Weighted clusters for the spin-1/2 ring-exchange model on the centred pyrochlore lattice, J = (1, 0.5), K = 0.1

Spins 1/2 sit on the infinite centred pyrochlore lattice (an extra site inside every tetrahedron). Its 3D cell has six sites (A1 to A4, B1, B2), and A2(0,1,0) is A2 shifted by (0,1,0) cells. Each cell's 20 bonds form two symmetry classes:
class 1, J₁ = 1: A1–A2, A1–A2(0,1,0), A1–A3, A1–A3(1,0,0), A1–A4, A1–A4(0,0,−1), A2–A3, A2–A3(1,−1,0), A2–A4, A2–A4(0,−1,−1), A3–A4, A3–A4(−1,0,−1) (making a connected net)
class 2, J₂ = 0.5: A1–B1, A1–B2, A2–B1(0,−1,0), A2–B2, A3–B1(−1,0,0), A3–B2, A4–B1(0,0,1), A4–B2 (spokes, making a connected net)
H = Σ J Sᵢ·Sⱼ + K Σ R counts each bond once, with K = 0.1 and ħ = 1. Each cell has a term R on the rings A1–A2–A3–A4, A1–A2–A4–A3, A1–A2(0,1,0)–A3(1,0,0)–A4(0,0,−1), A1–A2(0,1,0)–A4(0,0,−1)–A3(1,0,0), A1–A3–A2–A4 and A1–A3(1,0,0)–A2(0,1,0)–A4(0,0,−1). It is the cyclic permutation of the four spins plus its inverse. Bound the ground-state energy per site, e.

Bounds are rounded outwards (lower ones down, upper ones up), and a tiny safety margin can shift even round values. Gaps and percentages come from the printed numbers.

Let c₁, c₂ be the means of ⟨S·S⟩ over each class and r that of ⟨R⟩ over the rings. Then e = 2c₁ + (2/3)c₂ + 0.1 r. One bond has S·S = −3/4, 1/4 at total spin 0, 1, with levels −0.75, 0.25 in class 1; −0.375, 0.125 in class 2. R lies between −2 and 2. Term by term, e ≥ −2 × 0.75 − (4/3) × 0.375 − 0.2 = −2.2000.

Any state bounds e from above. These repeat a unit along the given cell vectors, perhaps with commuting or disjoint gates on top, so that interval arithmetic can evaluate them on the infinite lattice.
optimized unit | repeated by | e ≤
six unentangled spins | (1,0,0) (0,1,0) (0,0,1) | −0.1976
one 16-site and one 8-site cluster | (1,1,1) (1,−1,1) (1,−1,−1) | −0.3097
one 16-site and one 8-site cluster joined by four 4-site gates | (1,0,2) (1,0,0) (1,−2,0) | −0.3517

For Anderson's cluster bound, spread one cell's total couplings, 12 for c₁, 4 for c₂ and 0.6 for r, over the matching terms in a cluster, to make an operator W. Averaged over its symmetry copies, ⟨W⟩ = 6e in the ground state, so e ≥ λ/6 for its lowest eigenvalue λ. The weights can be tuned, and other terms added with weights that cancel over equivalent places, since neither changes that average. These are six of 48 clusters tried with tuned weights, each the best trade-off of bound and simplicity in its size range, except III, picked as a weaker contrast:
I, a tetrahedron with three of its 13 neighbours: A1, A2, A4, B2, A3, A1(0,−1,0), A4(0,−1,−1)
II, A1 with its eight neighbours: A1, B1, B2, A2, A3, A4, A2(0,1,0), A3(1,0,0), A4(0,0,−1)
III, B1 with its four neighbours and four further sites: B1, A1, A2(0,1,0), A3(1,0,0), A4(0,0,−1), B2, B2(1,0,0), B2(0,1,0), B2(0,0,−1)
IV, A1 with its eight neighbours and one further site: A1, B1, A2(0,1,0), A3(1,0,0), A4(0,0,−1), B2, A2, A3, A4, B1(0,−1,0)
V, a triangle with its ten neighbours: A1, A2, B2, A3, A4, B1, B1(0,−1,0), A1(0,−1,0), A2(0,1,0), A3(1,0,0), A4(0,0,−1), A3(1,−1,0), A4(0,−1,−1)
VI, a triangle with its ten neighbours and two further sites: A1, A2, B2, A3, A4, B1, B1(0,−1,0), A1(0,−1,0), A2(0,1,0), B2(0,1,0), B2(0,−1,0), A3(1,0,0), A4(0,0,−1), A3(1,−1,0), A4(0,−1,−1)

The table has certified lower bounds on e, with the number of free weights in brackets. The gap is from a row's best bound to the best trial state's energy, relative to 0.3767, that state's depth below the infinite-temperature energy 0.025.
cluster | sites | bonds by class | equal weights | tuned weights | added pair terms | added four-site terms | gap | seconds
I | 7 | 9+4 | −0.5112 | −0.4656 (7) | −0.4656 (8) | −0.4626 (32) | 29% | 0.2
II | 9 | 12+8 | −0.4716 | −0.4309 (2) | none free | −0.4258 (4) | 20% | 0.3
III | 9 | 6+8 | −0.5727 | −0.5001 (1) | none free | none free | 39% | 0.2
IV | 10 | 12+9 | −0.4919 | −0.4309 (14) | −0.4309 (23) | −0.4249 (211) | 19% | 6
V | 13 | 18+12 | −0.4613 | −0.4248 (11) | −0.4241 (17) | not run | 19% | 4
VI | 15 | 18+14 | −0.4858 | −0.4248 (12) | −0.4240 (24) | not run | 19% | 40
On VI, tuned weights close 45% of the gap from −0.4858 and added pair terms 0.60%. The 7 sites of I beat the 9 of III by 0.0375.

Number the sites of V from 1 to 13. Each row's terms share its weight evenly.
for | terms | equal weight | mean in a ground state of that W | tuned weight
c₁ | 1–2 | 2/3 | −0.419 | 1.389
c₁ | 1–4, 1–5, 2–4, 2–5 | 8/3 | 0.000 | 3.739
c₁ | 1–9, 2–8 | 4/3 | −0.078 | 1.392
c₁ | 1–10, 1–11, 2–12, 2–13 | 8/3 | −0.169 | 2.785
c₁ | 4–5 | 2/3 | −0.750 | 0.542
c₁ | 8–12, 8–13, 9–10, 9–11 | 8/3 | −0.305 | 1.435
c₁ | 10–11, 12–13 | 4/3 | −0.141 | 0.718
c₂ | 1–3, 2–3 | 2/3 | −0.125 | 1.262
c₂ | 1–6, 2–7 | 2/3 | 0.138 | 0.809
c₂ | 3–4, 3–5 | 2/3 | 0.000 | 0.718
c₂ | 6–9, 7–8 | 2/3 | −0.087 | 0.404
c₂ | 6–10, 6–11, 7–12, 7–13 | 4/3 | −0.188 | 0.807
r | 1–2–4–5, 1–2–5–4, 1–4–2–5 | 0.2 | −0.221 | 0.228
r | 1–9–10–11, 1–9–11–10, 1–10–9–11, 8–2–12–13, 8–2–13–12, 8–12–2–13 | 0.4 | −0.223 | 0.372
Equal weights let c₁ be −0.750 on 4–5 but 0.000 on the equivalent 1–4. Tuning gives these two terms the weights 0.54 and 0.93, and both means become −0.169 in a mixture of the tuned W's lowest states. For total Sᶻ = 1/2, 3/2, 5/2, 7/2, 9/2, W's lowest levels are −2.5488, −2.5483, −2.5480, −2.3093, −2.0402, and no other sector goes below the least of them. With these rounded weights, interval Cholesky factorization proves W ≥ −2.5489, so e ≥ −0.4249. The table's −0.4248 comes from a separate certificate, with the weights tuned to seven decimals.

That optimum still tells apart operators that the lattice makes equivalent. Added terms equalize the set below, the best of up to four tried, using three of the six further free weights.
added terms | mean beforehand | weight
S·S on 1–7, 2–6 | 0.068 | 0.1046
S·S on 3–8, 3–9 | 0.013 | −0.0604
S·S on 3–10, 3–11, 3–12, 3–13 | 0.013 | −0.1209
S·S on 4–6, 4–7, 5–6, 5–7 | −0.009 | 0.0767
The 14 earlier weights are now 1.3583, 3.8038, 1.3578, 2.7157, 0.5901, 1.4495, 0.7248, 1.18, 0.8418, 0.7332, 0.415, 0.83, 0.255, 0.345. With this rounding, W ≥ −2.5465, so e ≥ −0.4245, a gain of 0.0004. The table's −0.4241 comes from a separate certificate, with all 17 free weights tuned to seven decimals.

The best lower bound is the table's entry for VI with added pair terms, whose certificate isn't printed. So −0.4240 ≤ e ≤ −0.3517, which is 0.1541 to 0.2264 below the unentangled state's −0.1976.
uncertified mean | optimum of cluster VI | best trial state | difference × coefficient in e
c₁ | −0.1706 | −0.1372 | 0.0668
c₂ | −0.0791 | −0.0729 | 0.0041
r | −0.3008 | −0.2871 | 0.0014
The last column adds up to 0.0723, which is cluster VI's gap.

Retuning cluster V, without added terms, at other values of K gives these bounds, beside its uncertified means:
K | e ≥ | c₁ | c₂ | r
−0.5 | −0.7176 | 0.24 | −0.34 | 1.96
−0.3 | −0.3828 | −0.07 | −0.14 | 0.50
−0.1 | −0.3768 | −0.18 | −0.06 | −0.17
0.3 | −0.5065 | −0.12 | −0.17 | −0.52
0.5 | −0.6195 | −0.10 | −0.19 | −0.59
0.9 | −0.8638 | −0.09 | −0.18 | −0.62
Used as a trial state at another K, the original ground state has energy e + (r)(K − 0.1), which can't be below that row's bound. Since e ≤ −0.3517, K = 0.9 gives r ≥ (−0.8638 + 0.3517)/0.8 ≥ −0.641 and K = −0.3 gives r ≤ (−0.3828 + 0.3517)/(−0.4) ≤ 0.078.